Choosing N-representability conditions beyond P, Q and G: the valence electrons of VH⁺ with its V–H bond stretched to 2.65 Å

VH⁺, with its V–H bond stretched from 1.68 to 2.65 Å. It lies along z. We keep 5 electrons in 7 atom-centred combinations of ROHF/def2-TZVP orbitals of the doublet, and freeze the other 18. They are 1 = dyz(V), 2 = s(V), 3 = s(H), 4 = d(V), 5 = dxy(V), 6 = dxz(V), 7 = d′(V).

H = Σ h_pq E_pq + ½ Σ (pq|rs)(E_pq E_rs − δ_qr E_ps), where E_pq = a_p†a_q + b_p†b_q, and a and b annihilate up and down electrons. Our bounds are for this finite model, defined by these rounded integrals, with h_pq = h_qp, (pq|rs) = (qp|rs) = (rs|pq) and all others zero. Repulsion integrals under 2 were replaced by their mean field. All energies are in millihartree.
h11 = −2637, h22 = −1691, h33 = −1506, h44 = −2647, h55 = −2566, h66 = −2577, h77 = −2516, h23 = −77, h24 = 86, h27 = −224, h34 = −18, h37 = 45, h47 = −17
(11|11) = 732, (11|22) = 346, (11|33) = 207, (11|44) = 675, (11|55) = 651, (11|66) = 651, (11|77) = 655, (22|22) = 270, (22|33) = 216, (22|44) = 344, (22|55) = 337, (22|66) = 342, (22|77) = 336, (33|33) = 599, (33|44) = 203, (33|55) = 200, (33|66) = 209, (33|77) = 205, (44|44) = 752, (44|55) = 677, (44|66) = 674, (44|77) = 632, (55|55) = 680, (55|66) = 628, (55|77) = 611, (66|66) = 680, (66|77) = 610, (77|77) = 641
(12|12) = 9, (14|14) = 33, (15|15) = 27, (16|16) = 27, (17|17) = 14, (23|23) = 10, (24|24) = 10, (25|25) = 8, (26|26) = 12, (27|27) = 23, (37|37) = 2, (45|45) = 19, (46|46) = 20, (47|47) = 30, (56|56) = 26, (57|57) = 27, (67|67) = 23
(11|24) = −30, (11|27) = 79, (11|34) = 10, (11|37) = −22, (11|47) = 8, (22|23) = 7, (22|24) = −9, (22|27) = 24, (22|34) = 2, (22|37) = −4, (33|24) = −4, (33|27) = 14, (33|34) = −7, (33|37) = 5, (33|47) = −2, (44|24) = −31, (44|27) = 73, (44|34) = 11, (44|37) = −21, (44|47) = 6, (55|24) = −24, (55|27) = 65, (55|34) = 9, (55|37) = −19, (55|47) = 18, (66|23) = 2, (66|24) = −30, (66|27) = 75, (66|34) = 10, (66|37) = −20, (66|47) = −8, (77|24) = −28, (77|27) = 74, (77|34) = 9, (77|37) = −21, (77|47) = 8
(12|14) = −5, (12|17) = 2, (12|56) = 4, (14|56) = −14, (15|26) = 5, (15|46) = 8, (15|67) = 11, (16|45) = 7, (16|57) = −12, (24|27) = −6, (24|47) = 4, (26|46) = 3, (26|67) = 6, (27|37) = −4, (27|47) = −4, (45|57) = −7, (46|67) = 7

How cheaply can we bound the energy E of the lowest doublet to within 3? The variational 2-RDM (two-electron reduced density matrix) lower bound, or bootstrap, is a semidefinite program. Its unknowns are the one- and two-body moments (expectation values), and it minimizes ⟨H⟩ under conditions that the true state meets. The moments that it finds, the minimizer, need not be those of any state. They can be taken real, and averaged over spin rotations and the changes of orbitals' signs that leave H unchanged. For an open shell, averaging over rotations makes the program smaller but the bound weaker. We start with the sum rules ⟨N⟩ = 5, ⟨E_pq N⟩ = 5⟨E_pq⟩ and ⟨S²⟩ = ¾, and with ⟨O†O⟩ ≥ 0 for every O that removes two electrons (the P condition), adds two (Q) or moves one (G). At each step we try further conditions, going on to larger ones, up to a limit, if none gains much. We shortlist them by their results, and from that list keep the cheapest that meets the target, or else the cheapest that gains at least half as much as the best.

For orbital 1, say, n1 = E11, m1 = 2 − n1, q1 = n1 − 1, S1 is its spin, and z1, s1 and d1 project on zero, single and double occupation. A configuration lists the number of electrons in each orbital. The upper bound comes from a trial state, here the lowest doublet eigenvector, at −7299.41. Its main configurations, with their weights rounded down, are 2111000 64.0%, 2021000 13.0%, 2201000 4.6%, 0111020 4.5%, 0111200 3.5%, 0110201 2.3%. Numbers are computed in floating point unless they are called proved. Proved bounds are rounded outwards. Unproved energies and gains can be off by 1 in their last digit, as we round them so that they add up. Working uses the printed numbers, an expectation value given without working uses the unrounded moments, and a 0 may be a small number rounded.

Step 1. P, Q and G give −7364.98, which leaves a gap of 65.57. We show a few of the moments, rounded, in units of 10⁻³. We mostly pick ones that differ a lot from the trial state's, or that a test below depends on.
moment | meaning | trial state | minimizer
m1 | holes in dyz(V) | 350 | 1204
q2 | excess electrons in s(V) | −105 | −431
s2 | s(V) singly occupied | 779 | 530
s3 | s(H) singly occupied | 785 | 866
S1·S3 | spin correlation of dyz(V) and s(H) | −3 | −262
S3·S6 | spin correlation of s(H) and dxz(V) | −3 | −184
E74 | an electron from d(V) to d′(V) | 2 | 11
Against the trial state, the minimizer changes the terms of H that move no electrons by −74.1. Among the others, it saves most on moving an electron from d(V) to d′(V) (−8.5), then an electron from s(V) to d′(V) (−6.8), then two electrons from dyz(V) and dxz(V) to dxy(V) and d′(V) (−5.2).

Erdahl's T2 condition is ⟨O†O + OO†⟩ ≥ 0 for any sum O of products of a creator followed by two annihilators. The three-body terms cancel. The negative eigenvalues of the whole T2 matrix, over spin orbitals, add up to −12751 in those units, with most weight on products of the orbitals 4†23 (2%), 2†34 (2%), 7†46 (2%) and 7†23 (1%).

To find the numbered tests, we scan thousands of simple inequalities at the minimizer, and pick a few that it breaks, favouring short ones with a large estimated gain.

(1) X = −q2 − q3, or 2 less the electrons in s(V) and s(H), takes integer values, so X² ≥ X.
⟨X⟩ = ⟨−q2 − q3⟩ = −(−431) − 45 = 386
⟨X²⟩ = ⟨2 − s2 − s3 + 2 q2q3⟩ = 2000 − 530 − 866 + 2(−180) = 244
⟨½X(X − 1)⟩ = ½(244) − ½(386) = −71, which is impossible. The trial state gives 2.2.

(2) Let T = S2 + S3, the spin of s(V) and s(H), and R = S − T. They must couple to spin ½, so T·S = ½(S² + T² − R²) is 0 if T² = 0, and otherwise has these ranges: T² = ¾, −¼ to ¾; T² = 2, −½ to 1. So T² + 3 T·S ≥ 0.
⟨T²⟩ = ⟨¾ s2 + ¾ s3 + 2 S2·S3⟩ = ¾(530) + ¾(866) + 2(−280) = 487
⟨T·R⟩ = ⟨S1·S2 + S2·S4 + S2·S5 + S2·S6 + S2·S7 + S1·S3 + S3·S4 + S3·S5 + S3·S6 + S3·S7⟩ = −14 + (−74) + (−50) + 29 + (−30) + (−262) + (−221) + (−136) + (−184) + (−107) = −1049
With T·S = T² + T·R, ⟨T² + 3 T·S⟩ = ⟨4 T² + 3 T·R⟩ = 4(487) + 3(−1049) = −1199, which is impossible. The trial state gives 70.

(3) While s(H) holds one electron, the other orbitals have spin 0 or 1, to make ½ in all. Then S3·S = ½(S² + S3² − (S − S3)²) is ¾ or −¼. So S3·S ≥ −¼ s3.
⟨S3·S⟩ = ⟨¾ s3 + S1·S3 + S2·S3 + S3·S4 + S3·S5 + S3·S6 + S3·S7⟩ = ¾(866) + (−262) + (−280) + (−221) + (−136) + (−184) + (−107) = −540.5
⟨¼ s3 + S3·S⟩ = ¼(866) + (−540.5) = −324, which is impossible. The trial state gives 121. Mixing in 324/445 ≈ 73% of the trial state would repair it, so alone it can close at most that much of the gap.

T2′ extends T2 by letting each of its two squares add its own single annihilators, on any of the same orbitals, to O. Braces limit O to some orbitals. Three sets in braces give the orbitals for each of O's three factors. Doublet or quartet limits O to that spin. We can ask that a few orbitals have a positive reduced density matrix, with only the electron numbers and spins that the other orbitals can complete. Its higher moments are new unknowns, shared with any other condition on those orbitals.
A condition's cost is its number of Lagrange multipliers: one for an equation or inequality, and r(r + 1)/2 for each spin block with r rows, which makes 3724 for P, Q and G. Its least eigenvalue is that of its matrix at the current minimizer, in the moments' units, with a row for each distinct product of operators. Its gain is the rise in the bound when we add it and solve again. A density matrix has a row for each allowed state. Higher moments are chosen to make the least eigenvalue as large as possible, even where kept conditions share them.
To search for good orbitals for a type of condition, we estimate the gains of many choices, solve with up to three of the most promising, and list the best. Other candidates may just take the orbitals of a numbered test. In all we solve with 14 conditions, and list 8.
condition | cost | least eigenvalue | gain
(2) alone | 1 | – | 7.11
(3) alone | 1 | – | 4.81
(3) for every choice of orbitals | 7 | – | 5.68
density matrix of {2,3} | 15 | −13 | 8.41
T2′ on {1,2} | 81 | 48 | 0.00
T2 on {1,4,7}†{3}{2,3,7} | 141 | −41 | 0.87
doublet T2 on {4,6,7}†{1,5}{6,7} | 300 | −48 | 0.10
quartet T2 on {1,4,7}†{1,3,4,7}{2,3,4,7} | 465 | −81 | 1.80
We keep (2) alone, and the gap falls to 58.46.

Step 2.
moment | meaning | trial state | minimizer
m1 | holes in dyz(V) | 350 | 1179
n7 | electrons in d′(V) | 78 | 548
m1n7 | holes in dyz(V) times electrons in d′(V) | 152 | 1002
q4n5 | excess electrons in d(V) times electrons in dxy(V) | −64 | −493
E41² | a pair from dyz(V) to d(V) | 0 | −193

T1 is like T2, but for products of three annihilators. The negative eigenvalues of T1 add up to −645, led by 233 (13%), 137 (10%), 337 (9%) and 117 (7%). Those of T2 add up to −11960, led by 1†34 (2%), 4†23 (2%), 7†45 (2%) and 4†17 (2%).

(4) X = m1 − n7, or 2 less the electrons in dyz(V) and d′(V), takes integer values, so X² ≥ X.
⟨X⟩ = ⟨m1 − n7⟩ = 1179 − 548 = 631
⟨X²⟩ = ⟨m1 + n7 + 2 z1 + 2 d7 − 2 m1n7⟩ = 1179 + 548 + 2(279) + 2(96) − 2(1002) = 473
⟨½X(X − 1)⟩ = ½(473) − ½(631) = −79, which is impossible. The trial state gives 105. So alone it can close at most 79/184 ≈ 43% of the gap.

(5) An orbital that is empty or doubly occupied acts as a spin ½ (Anderson's pseudospin), which adding a pair flips. W = ¼[(n1 − 1)(n4 − 1) − (E14² + E41²)] is a product of the pseudospins of dyz(V) and d(V). It is ¼ or −¾ if neither is singly occupied, and otherwise 0. So W ≤ ¼(1 − s1).
⟨¼(1 − s1) − W⟩ = ⟨¼ − ¼ m1 − ¼ q4 + ½ z1 + ¼ m1q4 + ½ E41²⟩ = 250 − ¼(1179) − ¼(−243) + ½(279) + ¼(−479) + ½(−193) ≈ −61, which is impossible. The trial state gives 233.

(6) An odd number of electrons in dxy(V) and dxz(V) leaves a net spin. With Y = 2 q4 + n5 + n6 − 1 and T = S5 + S6, Y + 2Tz is odd, so its square is at least 1, and averaging over rotations gives 3Y² + 4T² ≥ 3.
⟨Y²⟩ = ⟨5 − 4 q4 − n5 − n6 − 4 s4 + 2 d5 + 2 d6 + 4 q4n5 + 4 q4n6 + 2 n5n6⟩ = 5000 − 4(−243) − 610 − 614 − 4(540) + 2(117) + 2(102) + 4(−493) + 4(−448) + 2(440) = 142
⟨T²⟩ = ⟨¾ s5 + ¾ s6 + 2 S5·S6⟩ = ¾(376) + ¾(409) + 2(−77) ≈ 435
⟨3Y² + 4T² − 3⟩ = 3(142) + 4(435) − 3000 = −834, which is impossible. The trial state gives 53.

We solve with 25 conditions, and list 12. From a long list like this one we also drop some at random, but never the best of all.
condition | cost | least eigenvalue | gain
(4) alone | 1 | – | 0.69
density matrix of {1,4} | 15 | −30 | 0.17
density matrix of {2,3} | 15 | −12 | 7.56
(4) for every choice of orbitals | 21 | – | 4.84
(5) for every choice of orbitals | 42 | – | 0.17
density matrix of {4,5,6} | 104 | −3.6 | 1.72
(6) for every choice of orbitals | 105 | – | 0.20
T2 on {1,4}†{3,4}{1,2,4} | 308 | −74 | 0.24
quartet T2 on {1,2,3,4,7}†{1,3,4}{2,3,4} | 465 | −76 | 0.73
T2′ on {1,4,7} | 606 | −142 | 0.59
density matrix of {1,4,5,6} | 847 | −3.4 | 5.82
T1 on {1,2,3,5,7} | 875 | −51 | 10.61
We keep the density matrix of {2,3}, and the gap falls to 50.90.

Step 3.
moment | meaning | trial state | minimizer
m1 | holes in dyz(V) | 350 | 1170
q4n5 | excess electrons in d(V) times electrons in dxy(V) | −64 | −444
S1·S3 | spin correlation of dyz(V) and s(H) | −3 | −265
E72 | an electron from s(V) to d′(V) | −1 | 85
E41² | a pair from dyz(V) to d(V) | 0 | −185

The negative eigenvalues of T1 add up to −583, led by 137 (12%), 337 (10%), 233 (8%) and 117 (8%). Those of T2 add up to −12216, led by 7†45 (2%), 4†23 (2%), 1†34 (2%) and 5†37 (2%).

(7) X = 2 q4 + n5 + n6 takes integer values, so X² ≥ X.
⟨X⟩ = ⟨2 q4 + n5 + n6⟩ = 2(−204) + 561 + 542 = 695
⟨X²⟩ = ⟨4 + n5 + n6 − 4 s4 + 2 d5 + 2 d6 + 4 q4n5 + 4 q4n6 + 2 n5n6⟩ = 4000 + 561 + 542 − 4(587) + 2(111) + 2(95) + 4(−444) + 4(−385) + 2(352) = 555
⟨½X(X − 1)⟩ = ½(555) − ½(695) = −70, which is impossible. The trial state gives 114.

(8) W = ¼[(n1 − 1)(n4 − 1) − (E14² + E41²)] is a product of the pseudospins of dyz(V) and d(V). It is ¼ or −¾ if neither is singly occupied, and otherwise 0. So W ≤ ¼(1 − s4).
⟨¼(1 − s4) − W⟩ = ⟨¼ − ¼ q4 − ¼ s4 + ¼ m1q4 + ½ E41²⟩ = 250 − ¼(−204) − ¼(587) + ¼(−461) + ½(−185) = −53.5, which is impossible. The trial state gives 1.6.

Three-positivity is ⟨O†O⟩ ≥ 0 for every O with terms of degree one and three, with the three-body moments as new unknowns.
We solve with 34 conditions, and list 12.
condition | cost | least eigenvalue | gain
density matrix of {1,4} | 15 | −34 | 0.27
(8) for every choice of orbitals | 42 | – | 0.27
T2′ on {1,4} | 81 | −131 | 0.26
(7) for every choice of orbitals | 105 | – | 0.32
density matrix of {4,5,6,7} | 847 | −3.0 | 6.20
T1 on {1,2,3,5,7} | 875 | −52 | 3.05
three-positivity on {1,4,7} | 1094 | −77 | 0.84
T1 on {1,2,3,4,6,7} | 2695 | −68 | 4.83
quartet T2 on {2,3,4,5,7}†{1,3,4,5,6,7}{2,3,4,5,6,7} | 5565 | −69 | 1.97
all of T1 | 6958 | −70 | 5.31
T2 on {1,4,5,6,7}†{1,4,5,6}{1,4,5,6,7} | 8535 | −112 | 8.72
T2′ on {1,4,5,6,7} | 10455 | −199 | 14.54
We keep T2 on {1,4,5,6,7}†{1,4,5,6}{1,4,5,6,7}, and the gap falls to 42.18.

Step 4.
moment | meaning | trial state | minimizer
m1 | holes in dyz(V) | 350 | 1185
n7 | electrons in d′(V) | 78 | 552
S1·S3 | spin correlation of dyz(V) and s(H) | −3 | −229
E72 | an electron from s(V) to d′(V) | −1 | 79
E73 | an electron from s(H) to d′(V) | 7 | 149
Against the trial state, the minimizer changes the terms of H that move no electrons by −49.4. Among the others, it saves most on moving an electron from s(V) to d′(V) (−11.1), then an electron from s(H) to d′(V) (−6.3), then a pair from d(V) to d′(V) (−5.3).

The negative eigenvalues of T1 add up to −501, led by 337 (11%), 233 (10%), 227 (9%) and 237 (7%). Those of T2 add up to −7603, led by 4†23 (2%), 1†23 (2%), 3†23 (2%) and 3†36 (1%).

We solve with 9 conditions, and list 7.
condition | cost | least eigenvalue | gain
quartet T2 on {1,2,3,4,6,7} | 4095 | −62 | 1.28
three-positivity on {2,3,4,7} | 5732 | −51 | 7.84
all of T1 | 6958 | −64 | 4.66
T2 on {1,2,3,4,7} | 9150 | −103 | 4.10
three-positivity on {1,2,3,4,7} | 21330 | −84 | 11.27
T2′ on {1,2,3,4,6,7} | 30201 | −153 | 10.14
T2′ on {1,2,4,5,6,7}†{1,2,3,4,6,7}{1,2,3,4,6,7} | 30660 | −144 | 11.25
We keep three-positivity on {2,3,4,7}, and the gap falls to 34.34.

Step 5.
moment | meaning | trial state | minimizer
m1 | holes in dyz(V) | 350 | 1042
m1q2 | holes in dyz(V) times excess electrons in s(V) | −35 | −289
S1·S3 | spin correlation of dyz(V) and s(H) | −3 | −222
E72 | an electron from s(V) to d′(V) | −1 | 23
E73 | an electron from s(H) to d′(V) | 7 | 122

The negative eigenvalues of T2 add up to −5104, led by 1†23 (5%), 2†13 (3%), 3†36 (2%) and 3†34 (2%).

(9) An odd number of electrons in dyz(V), s(V) and s(H) leaves a net spin. With Y = m1 + q2 + q3 − 1 and T = S1 + S2 + S3, Y + 2Tz is odd, so 3Y² + 4T² ≥ 3.
⟨Y²⟩ = ⟨3 − m1 − 2 q2 − 2 q3 + 2 z1 − s2 − s3 + 2 m1q2 + 2 m1q3 + 2 q2q3⟩ = 3000 − 1042 − 2(−179) − 2(53) + 2(188) − 750 − 861 + 2(−289) + 2(33) + 2(−129) = 205
⟨T²⟩ = ⟨¾ s1 + ¾ s2 + ¾ s3 + 2 S1·S2 + 2 S1·S3 + 2 S2·S3⟩ = ¾(666) + ¾(750) + ¾(861) + 2(−136) + 2(−222) + 2(−334) ≈ 324
⟨3Y² + 4T² − 3⟩ = 3(205) + 4(324) − 3000 = −1089, which is impossible. The trial state gives 148.

condition | cost | least eigenvalue | gain
density matrix of {1,2,3} | 104 | −3.0 | 0.48
(9) for every choice of orbitals | 105 | – | 0.39
quartet T2 on {1,3,4,5,6,7}†{1,3,4,5,6,7}{2,3,4,5,6,7} | 8001 | −72 | 2.18
T2′ on {1,2,4,5,6,7} | 30201 | −139 | 11.65
doublet T2 | 58996 | −114 | 15.80
We keep T2′ on {1,2,4,5,6,7}, and the gap falls to 22.69.

Step 6.
moment | meaning | trial state | minimizer
m1 | holes in dyz(V) | 350 | 888
S1·S3 | spin correlation of dyz(V) and s(H) | −3 | −301
S3·S4 | spin correlation of s(H) and d(V) | −83 | −321
E73 | an electron from s(H) to d′(V) | 7 | 108
E51E46 | electrons from dyz(V) to dxy(V) and from dxz(V) to d(V) | 12 | −68

The negative eigenvalues of T2 add up to −2100, led by 1†23 (6%), 3†13 (4%), 3†34 (4%) and 3†36 (4%).

(10) Let T = S3 + S7, the spin of s(H) and d′(V), and R = S − T. They must couple to spin ½, so T·S = ½(S² + T² − R²) is 0 if T² = 0, and otherwise has these ranges: T² = ¾, −¼ to ¾; T² = 2, −½ to 1. So T² + 3 T·S ≥ 0.
⟨T²⟩ = ⟨¾ s3 + ¾ s7 + 2 S3·S7⟩ = ¾(864) + ¾(221) + 2(−63) ≈ 688
⟨T·R⟩ = ⟨S1·S3 + S2·S3 + S3·S4 + S3·S5 + S3·S6 + S1·S7 + S2·S7 + S4·S7 + S5·S7 + S6·S7⟩ = −301 + (−295) + (−321) + (−93) + (−95) + (−53) + 23 + 6 + 2 + (−30) = −1157
With T·S = T² + T·R, ⟨T² + 3 T·S⟩ = ⟨4 T² + 3 T·R⟩ = 4(688) + 3(−1157) = −719, which is impossible. The trial state gives 524. So alone it can close at most 719/1243 ≈ 58% of the gap.

We solve with 7 conditions, and list 6.
condition | cost | least eigenvalue | gain
(10) alone | 1 | – | 1.06
(10) for every choice of orbitals | 21 | – | 1.74
three-positivity on {1,2,3,7} | 5732 | −25 | 0.93
quartet T2 | 10878 | −45 | 2.66
T2 on {1,2,3,4,5,6,7}†{2,3,7}{1,2,3,4,5,6,7} | 32361 | −55 | 5.16
doublet T2 | 58996 | −63 | 5.55
We keep T2 on {1,2,3,4,5,6,7}†{2,3,7}{1,2,3,4,5,6,7}, and the gap falls to 17.53.

In one more step we solve with 3 conditions, but the one that we would keep narrows the gap by only 2%. We stop without it.

These six additions cost 76845, and fall short of the target. Leaving out each addition in turn would lose 2.17, 0.02, 0.00, 2.56, 10.23 and 5.16. For comparison, P, Q and G would leave 52.08 with all of T1 at a cost of 6958, or 25.89 with all of T2′ at a cost of 74781.

For the member of the multiplet with Sz = S, which S₊ annihilates, instead of the average over rotations, P, Q and G alone would cost 10675 and leave an energy gap of 52.21.

For the conditions that we kept, the Lagrange multipliers write H as a constant plus terms with nonnegative expectation values (a sum-of-squares certificate, too long to print). Rounding them and the trial state, checking in exact arithmetic and rounding the result outwards proves −7316.95 ≤ E ≤ −7299.41.
Evaluating the certificate in the trial state shows where the remaining gap is, rounded so as to add up: 0.28 in P, 0.08 in Q, 0.49 in (2), 0.02 in the density matrix of {2,3}, 0.36 in three-positivity on {2,3,4,7}, 13.04 in T2′ on {1,2,4,5,6,7} and 3.26 in T2 on {1,2,3,4,5,6,7}†{2,3,7}{1,2,3,4,5,6,7}. The other conditions have under 0.01 each.